Density-matrix bounds for triplet AlSi⁺ as its bond stretches, (6e, 8o)

The bond length is set to r = 2.1, 2.42, 2.9, 3.5, 4.1, 4.8 and 6.1 Å. At each point H is the Coulomb Hamiltonian of 6 electrons in the 8 natural orbitals of a ³A₂ CASSCF/cc-pVDZ solution, with 10 inner orbitals (6 a₁, 2 b₁, 2 b₂) kept full. This finite model is defined by its integrals in double precision, and its lower bounds say nothing about the continuum.

Orbitals at 2.42 Å (C2v labels; main atomic weights):
1 (a₁): σ; Si 3s 59%, Al 3s 27%
2 (a₁): σ*; Al 3s 52%, Si 3s 27%
3 (b₁), 4 (b₂): π; Si 3p 76%, Al 3p 22%
5 (a₁): σ; Si 3p 41%, Al 3p 40%
6 (b₁), 7 (b₂): π*; Al 3p 67%, Si 3p 23%, non-valence 10%
8 (a₁): σ*; Si 3p 34%, Al 3p 31%, non-valence 19%

E(r) is H's lowest triplet eigenvalue, in millihartree (mEh) from −530.503 hartree. The correlation energy will mean its depth below Φ, the high-spin determinant of these orbitals with most weight in that state. How do the lower bounds hold up along this path, and what do they prove about its shape?

Energy bounds are rounded outwards (lower ones down, upper ones up). The gaps and percentages that follow come from the printed numbers, and are rounded up where marked ≤.

⟨H⟩ is linear in the one- and two-electron density matrices (the moments), so its minimum under conditions that every state obeys is a lower bound, here certified in interval arithmetic. The minimizing moments are called the optimum. With annihilators a, occupations n = a†a and their total N, ⟨B†B⟩ ≥ 0 for any linear combination B of monomials aa (D), a†a† (Q) or a†a (G). For aaa (T1) or a†aa (T2), the three-electron terms cancel in ⟨B†B + BB†⟩ ≥ 0. With S_z = S = 1, the sum rules are ⟨X(N↑ − 4)⟩ = ⟨X(N↓ − 2)⟩ = ⟨XS₊⟩ = 0 for X = 1 or a†a.

Full CI gives the trial state Ψ (³A₂), which is numerically exact, so the gaps below are the lower bounds' own slack.
r | natural occupations | weight of Φ | correlation energy | E ≤
2.1 Å | 1.97 1.81 0.99 0.99 0.17 0.03 0.03 0.02 | 0.86 | 80.6 | −53.382
2.42 Å | 1.96 1.83 0.98 0.98 0.14 0.04 0.04 0.02 | 0.87 | 75.9 | −75.714
2.9 Å | 1.95 1.87 0.99 0.99 0.09 0.04 0.04 0.03 | 0.89 | 61.4 | −66.955
3.5 Å | 1.95 1.88 1.00 1.00 0.06 0.04 0.04 0.03 | 0.91 | 53.8 | −60.485
4.1 Å | 1.95 1.88 1.00 1.00 0.05 0.04 0.04 0.04 | 0.92 | 52.7 | −59.623
4.8 Å | 1.96 1.88 1.00 1.00 0.04 0.04 0.04 0.04 | 0.92 | 52.0 | −59.839
6.1 Å | 1.96 1.88 1.00 1.00 0.04 0.04 0.04 0.04 | 0.92 | 51.3 | −60.714

Lower bounds, with each gap as a share of the correlation energy:
r | DQ | DQG | DQG+T1 | DQG+T1+T2
2.1 Å | −339 (354%) | −68.11 (18%) | −62.86 (12%) | −54.051 (0.83%)
2.42 Å | −427 (463%) | −94.00 (24%) | −87.59 (16%) | −76.698 (1.3%)
2.9 Å | −519 (736%) | −87.6 (34%) | −81.66 (24%) | −68.920 (3.2%)
3.5 Å | −606 (1014%) | −67.65 (13%) | −64.74 (7.9%) | −60.705 (0.41%)
4.1 Å | −696 (1208%) | −63.02 (6.4%) | −61.105 (2.8%) | −59.656 (0.063%)
4.8 Å | −783 (1391%) | −62.76 (5.6%) | −60.769 (1.8%) | −59.845 (0.012%)
6.1 Å | −886 (1609%) | −64.78 (7.9%) | −61.691 (1.9%) | −60.715 (≤ 0.0020%)
mean seconds | 0.4 | 0.5 | 1.1 | 8.2

Next is the DQG optimum, uncertified. An eigenvalue is the least value of a condition's mean square over B with coefficients of norm 1 (– if above −10⁻⁵). At 2.42 Å and 2.9 Å another triplet is so close that the optimum may resemble a mixture of states.
r | DQG gap | largest difference from Ψ's occupations | T1 eigenvalue | T2 eigenvalue | gap closed by T1
2.1 Å | 14.728 | 0.073 | −0.013 | −0.028 | 36%
2.42 Å | 18.286 | 0.18 | −0.017 | −0.033 | 35%
2.9 Å | 20.645 | 0.46 | −0.019 | −0.034 | 29%
3.5 Å | 7.165 | 0.097 | −0.015 | −0.028 | 41%
4.1 Å | 3.397 | 0.025 | −0.017 | −0.029 | 56%
4.8 Å | 2.921 | 0.024 | −0.021 | −0.030 | 68%
6.1 Å | 4.066 | 0.056 | −0.025 | −0.029 | 76%

At 2.42 Å, Ψ has the leading weights |22110000⟩ 0.870, |20112000⟩ 0.040, |21101010⟩ 0.012 (digits are occupations of that point's natural orbitals, in order). The DQG optimum violates T2, for example on orbitals 1 [σ], 2 [σ*] and 5 [σ]. For B = a†₁↓a₅↑a₂↑ (braces are anticommutators), {B†, B} = (1−n₁↓)n₂↑n₅↑ + n₁↓(1−n₂↑)(1−n₅↑) = n₁↓ − n₁↓n₂↑ − n₁↓n₅↑ + n₂↑n₅↑ has the mean 0.017 in Ψ, but −0.014 in that optimum. Alone, this inequality gives E ≥ −93.86, closing 0.8% of the gap.

That optimum also violates T1, for example on orbitals 1 [σ], 4 [π] and 7 [π*]. For B = a₇↑a₄↑a₁↓, {B†, B} = n₁↓n₄↑n₇↑ + (1−n₁↓)(1−n₄↑)(1−n₇↑) = 1 − n₁↓ − n₄↑ − n₇↑ + n₁↓n₄↑ + n₁↓n₇↑ + n₄↑n₇↑ has the mean 0.008 in Ψ, but −0.010 in that optimum. Alone, this inequality gives E ≥ −93.90, closing 0.5% of the gap.

At 2.9 Å, where the DQG gap is largest in mEh, Ψ has the leading weights |22110000⟩ 0.894, |20112000⟩ 0.016, |20110200⟩ 0.010. The DQG optimum violates T1, for example on orbitals 1 [σ], 4 [Si 3pπ] and 7 [π*]. For B = a₇↑a₄↑a₁↓, {B†, B} = n₁↓n₄↑n₇↑ + (1−n₁↓)(1−n₄↑)(1−n₇↑) = 1 − n₁↓ − n₄↑ − n₇↑ + n₁↓n₄↑ + n₁↓n₇↑ + n₄↑n₇↑ has the mean 0.013 in Ψ, but −0.008 in that optimum. Alone, this inequality gains next to nothing.

That optimum also violates T2, for example on orbitals 4 [Si 3pπ] and 7 [π*]. For B = a†₇↓a₇↑a₄↑, {B†, B} = n₄↑n₇↑(1−n₇↓) + (1−n₄↑)(1−n₇↑)n₇↓ = n₇↓ + n₄↑n₇↑ − n₄↑n₇↓ − n₇↑n₇↓ has the mean 0.005 in Ψ, but −0.008 in that optimum. Alone, this inequality gains next to nothing.

At 6.1 Å, Ψ has the leading weights |22110000⟩ 0.917, |20110020⟩ 0.019, |20110002⟩ 0.019. The DQG optimum violates T1, for example on orbitals 1 [Si 3sσ], 2 [Al 3sσ] and 5 [Si 3pσ]. For B = a₅↑a₂↓a₁↑, {B†, B} = n₁↑n₂↓n₅↑ + (1−n₁↑)(1−n₂↓)(1−n₅↑) = 1 − n₁↑ − n₂↓ − n₅↑ + n₁↑n₂↓ + n₁↑n₅↑ + n₂↓n₅↑ has the mean 0.007 in Ψ, but −0.012 in that optimum. Alone, this inequality, the better of two tried, gives E ≥ −64.69, closing 2.2% of the gap.

One point's lower bound and another's upper bound enclose E(6.1 Å) − E(2.42 Å), which the trial energies put at 15.
conditions | at least | at most | width over that
DQG | −64.78 − (−75.714) = 10.934 | −60.714 − (−94.00) = 33.286 | 149%
DQG+T1 | −61.691 − (−75.714) = 14.023 | −60.714 − (−87.59) = 26.876 | 86%
DQG+T1+T2 | −60.715 − (−75.714) = 14.999 | −60.714 − (−76.698) = 15.984 | 6.6%
DQG+T1+T2 proves that 2.42 Å is the lowest of these points in this orbital space, whereas DQG+T1 cannot rule out 2.9 Å.